4 + 6 unequal charges on the sphere S² with the Coulomb repulsion 1/r

10 classical particles lie on the unit sphere in ℝ³: 4 of kind A with charge q = 1 and 6 of kind B with charge q = 10. A pair at chord distance r has the energy qq′ times 1/r. Enclose the lowest total energy E₀.

Bounds are rounded outwards (lower ones down, upper ones up). Unless stated otherwise, gaps come from the printed bounds.

With t = x·y = 1 − r²/2, two unit charges have f(t) = 1/(2 − 2t)^(1/2). The zonal polynomials of S² are P₁ = t, P₂ = (3t² − 1)/2, P₃ = (5t³ − 3t)/2, P₄ = (35t⁴ − 30t² + 3)/8, … By the addition theorem, Σ_ij z_i z_j P_k(t_ij) ≥ 0 for any weights z.

First take z = q. Then any h = Σ c_k P_k ≤ f with c₁, c₂, … ≥ 0 gives E₀ ≥ [4096c₀ − 604h(1)]/2, as Σq = 64 and Σq² = 604. That is the Delsarte–Yudin problem for M = 1024/151 ≈ 6.781 equal particles. If their low multipoles vanished, a particle's partners would have Σ t^j = M⟨t^j⟩ − 1, with the uniform average ⟨t^j⟩, that is −1, 1.2605, −1, 0.3563, … The best h of degree m touches f at the nodes t of their Gauss or Radau rule, with weights w, and proves 302 Σ w f. The table uses the unrounded t and w.
m | t (w) | f(t) | lower bound
1 | −0.173 (5.78) | 0.6529 | 1139.9
2 | −1 (1.25), 0.054 (4.53) | 0.5000, 0.7272 | 1184.1
3 | −0.832 (1.75), 0.113 (4.03) | 0.5225, 0.7506 | 1190.12

A single h touches f at the same t for all pairs, whatever their charges. Instead give pairs of the kinds a and b their own h_ab = c_ab + Σ G_k[a, b] P_k ≤ f. If the matrices G_k are positive semidefinite, each multipole term T_k = ½ Σ_ij q_i q_j G_k[a_i, a_j] P_k(t_ij) is nonnegative, and E is a constant plus Σ_pairs qq′(f − h_ab) + Σ T_k. A certificate of degree 4, checked in interval arithmetic, is
h_AA = 0.82846 + 0.6797 P₁ + 0.5115 P₂ + 0.4188 P₃ + 0.2583 P₄
h_AB = 0.82582 + 0.5238 P₁ + 0.2784 P₂ + 0.1143 P₃ + 0.012 P₄
h_BB = 0.78252 + 0.4037 P₁ + 0.1516 P₂ + 0.0312 P₃ + 0.0006 P₄
The G_k pass an exact positivity test, with determinants 2.8×10⁻⁵, 3.7×10⁻⁵, 2.1×10⁻⁶, 1.1×10⁻⁵. The constant is qq′c_ab for each pair, less ½q² Σ_k G_k[a, a] for each particle:
E₀ ≥ 6 × 0.82846 + 240 × 0.82582 + 1500 × 0.78252 − 2 × 1.8683 − 300 × 0.5871 = 1197.08096.

Semidefinite programs give the best certificates. The middle columns are the dual optimum's nearest shell with at least 0.05 partners, as t (partners), and are uncertified.
degree | A around A | A around B | B around B | lower bound | seconds
1 | 0.117 (3) | −0.028 (4) | −0.197 (5) | 1141.2 | 0.05
2 | 0.489 (3) | 0.286 (2.95) | 0.008 (3.99) | 1187.1 | 0.09
4 | 0.806 (1.89) | 0.467 (2.12) | 0.035 (3.79) | 1197.23 | 0.2
5 | 0.816 (1.48) | 0.479 (2.12) | 0.033 (3.8) | 1197.41 | 0.2
9 | 0.162 (0.78) | 0.518 (2.18) | 0.024 (3.78) | 1197.942 | 0.4
16 | 0.162 (0.76) | 0.517 (2.18) | 0.025 (3.78) | 1197.946 | 0.5

The best of 800 numerical descents (point group C4v) has its nearest pairs in these ranges (up to four in a row).
pairs | t (partners) | energy of all such pairs
A around A | 0.31 (2), −0.37 (1) | 4.6195
A around B | 0.56 to 0.54 (2), −0.56 (0.67), −0.63 (1.33) | 193.1714
B around B | 0.08 (1.33), 0.01 (1.33), −0.08 (1.33), −0.99 to −1 (1) | 1000.8868
So 1197.946 ≤ E₀ ≤ 1198.678. Relative to the correlation energy (the 547.3 saved over random positions), the gap is 1.6% with a single h of degree 3, and with matrices 11% at degree 1, 2.1% at 2, 0.26% at 4, 0.23% at 5, 0.13% at 9 and 0.13% at 16.

From unrounded values, the last gap comes from T₅ (45%), f − h on BB pairs (20%), T₇ (11%), f − h on AB pairs (9%) and other terms, each no larger (15% in all). In the degree-16 certificate, the top eigenvectors of G₁, G₂, …, times the charges, weight a B 7.58, 5.3, 2.7, 0.45, −0.83, −1.54, −1.86 times as much as an A, against the charge ratio 10.